Temple's inequality for a sum of exponentials

(a) A particle in three dimensions has H = −∇² + V with V = −36e^(−r) − e^(−2r) (ħ²/2m = 1). E₀ is its lowest energy. Enclose E₀ from the mean and variance of H in simple states, with a proved bound on the next level.
(b) As in (a), with V = −36e^(−r) − 2e^(−2r).

Bounds are rounded outwards (lower ones down, upper ones up), and energy variances are rounded up. Gaps and percentages come from the rounded numbers as printed.

(a) The ground state has no node, so work among s states. On u = rψ, with u(0) = 0, H acts as −u″ + Vu. Put z = 1 − e^(−r) ∈ (0, 1), so that z′ = 1 − z and V = −37 + 38z − z².

Let E₁ be the bottom of the rest of the spectrum in this sector. The Hulthén potential V₀ = −11/z has levels eₙ = −(11 + (n + 1)²)²/(2n + 2)² while (n + 1)² < 11, and a continuum from −11. Since
  z(V − V₀ − 7/2) = 11 − 81z/2 + 38z² − z³ = (z − 1/2)²(127/8 − z) + (169/8)(z − 15/26)² ≥ 0
min–max gives E₁ ≥ −225/16 + 7/2 = −169/16.

If E₁ ≥ ρ, then (H − E₀)(H − ρ) ≥ 0, so a state of mean energy η < ρ and variance σ² gives Temple's bounds η − σ²/(ρ − η) ≤ E₀ ≤ η. Take ρ = −169/16.

For u = φ = z e^(−3r/2), (H + 173/4)u = (4/z + 38z − z²)φ. Averaging over the normalized φ², ⟨zⁿ⁺¹⟩/⟨zⁿ⟩ = (n + 3)/(n + 6), so ⟨1/z²⟩ = 10, ⟨1/z⟩ = 5/2, ⟨z⟩ = 1/2, ⟨z²⟩ = 2/7, ⟨z³⟩ = 5/28 and ⟨z⁴⟩ = 5/42. Then
  (u, (H + 173/4)u) = ⟨4/z + 38z − z²⟩ = 10 + 19 − 2/7 = 201/7
  ‖(H + 173/4)u‖² = ⟨16/z² + 304 − 8z + 1444z² − 76z³ + z⁴⟩ = 160 + 304 − 4 + 2888/7 − 95/7 + 5/42 = 36083/42
so η = −173/4 + 201/7 = −407/28 and σ² = 36083/42 − (201/7)² = 10175/294. Thus E₀ ≥ −407/28 − (10175/294)/(−169/16 + 407/28) = −24827/1068 > −23.25.

For u = (1 + 4z)φ with φ = z e^(−5r/2), (H + 15)u = (−2/z + 119/4 − 131z + 151z² − 4z³)φ. Averaging over the normalized φ², ⟨zⁿ⁺¹⟩/⟨zⁿ⟩ = (n + 3)/(n + 8), so ⟨1/z²⟩ = 21, ⟨1/z⟩ = 7/2, ⟨z⟩ = 3/8, ⟨z²⟩ = 1/6, ⟨z³⟩ = 1/12, ⟨z⁴⟩ = 1/22, ⟨z⁵⟩ = 7/264 and ⟨z⁶⟩ = 7/429. Then
  ‖u‖² = ⟨1 + 8z + 16z²⟩ = 1 + 3 + 8/3 = 20/3
  (u, (H + 15)u) = ⟨−2/z + 87/4 − 12z − 373z² + 600z³ − 16z⁴⟩ = −7 + 87/4 − 9/2 − 373/6 + 50 − 8/11 = −349/132
  ‖(H + 15)u‖² = ⟨4/z² − 119/z + 22545/16 − 16797z/2 + 52323z²/2 − 39800z³ + 23849z⁴ − 1208z⁵ + 16z⁶⟩ = 84 − 833/2 + 22545/16 − 50391/16 + 17441/4 − 9950/3 + 23849/22 − 1057/33 + 112/429 = 78883/3432
so η = −15 + (−349/132)/(20/3) = −13549/880 and σ² = (78883/3432)/(20/3) − (349/880)² < 3.3. Thus E₀ ≥ −13549/880 − 3.3/(−169/16 + 13549/880) > −16.08.

So −16.08 ≤ E₀ ≤ −15.39, a gap of 4.4% of the binding energy. Numerically (uncertified) E₀ ≈ −15.568. On the same scale the lower bounds −23.25 and −16.08 miss it by 49% and 3.3%, and the upper bounds −14.53 and −15.39 by 6.7% and 1.1%. Weinstein's η − σ, which is first order in σ, gives only E₀ ≥ −17.22 for the last state.

(b) Put z = 1 − e^(−r) ∈ (0, 1), so that z′ = 1 − z and V = −38 + 40z − 2z².

The Hulthén potential V₀ = −11/z has levels eₙ = −(11 + (n + 1)²)²/(2n + 2)² while (n + 1)² < 11, and a continuum from −11. Since
  z(V − V₀ − 27/8) = 11 − 331z/8 + 40z² − 2z³ = (z − 1/2)²(79/16 − 2z) + (529/16)(z − 25/46)² ≥ 0
min–max gives E₁ ≥ −225/16 + 27/8 = −171/16.

Take ρ = −171/16.

For u = φ = z e^(−3r/2), (H + 177/4)u = (4/z + 40z − 2z²)φ. Averaging over the normalized φ², ⟨zⁿ⁺¹⟩/⟨zⁿ⟩ = (n + 3)/(n + 6), so ⟨1/z²⟩ = 10, ⟨1/z⟩ = 5/2, ⟨z⟩ = 1/2, ⟨z²⟩ = 2/7, ⟨z³⟩ = 5/28 and ⟨z⁴⟩ = 5/42. Then
  (u, (H + 177/4)u) = ⟨4/z + 40z − 2z²⟩ = 10 + 20 − 4/7 = 206/7
  ‖(H + 177/4)u‖² = ⟨16/z² + 320 − 16z + 1600z² − 160z³ + 4z⁴⟩ = 160 + 320 − 8 + 3200/7 − 200/7 + 10/21 = 18922/21
so η = −177/4 + 206/7 = −415/28 and σ² = 18922/21 − (206/7)² = 5146/147. Thus E₀ ≥ −415/28 − (5146/147)/(−171/16 + 415/28) > −23.29.

For u = (1 + 3z)φ with φ = z e^(−5r/2), (H + 16)u = (55/4 − 347z/4 + 118z² − 6z³)φ. Averaging over the normalized φ², ⟨zⁿ⁺¹⟩/⟨zⁿ⟩ = (n + 3)/(n + 8), so ⟨z⟩ = 3/8, ⟨z²⟩ = 1/6, ⟨z³⟩ = 1/12, ⟨z⁴⟩ = 1/22, ⟨z⁵⟩ = 7/264 and ⟨z⁶⟩ = 7/429. Then
  ‖u‖² = ⟨1 + 6z + 9z²⟩ = 1 + 9/4 + 3/2 = 19/4
  (u, (H + 16)u) = ⟨55/4 − 91z/2 − 569z²/4 + 348z³ − 18z⁴⟩ = 55/4 − 273/16 − 569/24 + 29 − 9/11 = 613/528
  ‖(H + 16)u‖² = ⟨3025/16 − 19085z/8 + 172329z²/16 − 20638z³ + 14965z⁴ − 1416z⁵ + 36z⁶⟩ = 3025/16 − 57255/64 + 57443/32 − 10319/6 + 14965/22 − 413/11 + 84/143 = 32405/2496
so η = −16 + (613/528)/(19/4) = −39515/2508 and σ² = (32405/2496)/(19/4) − (613/2508)² < 2.68. Thus E₀ ≥ −39515/2508 − 2.68/(−171/16 + 39515/2508) > −16.29.

So −16.29 ≤ E₀ ≤ −15.75, a gap of 3.4% of the binding energy. Numerically (uncertified) E₀ ≈ −15.924. On the same scale the lower bounds −23.29 and −16.29 miss it by 46% and 2.3%, and the upper bounds −14.82 and −15.75 by 6.9% and 1.1%. Weinstein's η − σ, which is first order in σ, gives only E₀ ≥ −17.40 for the last state.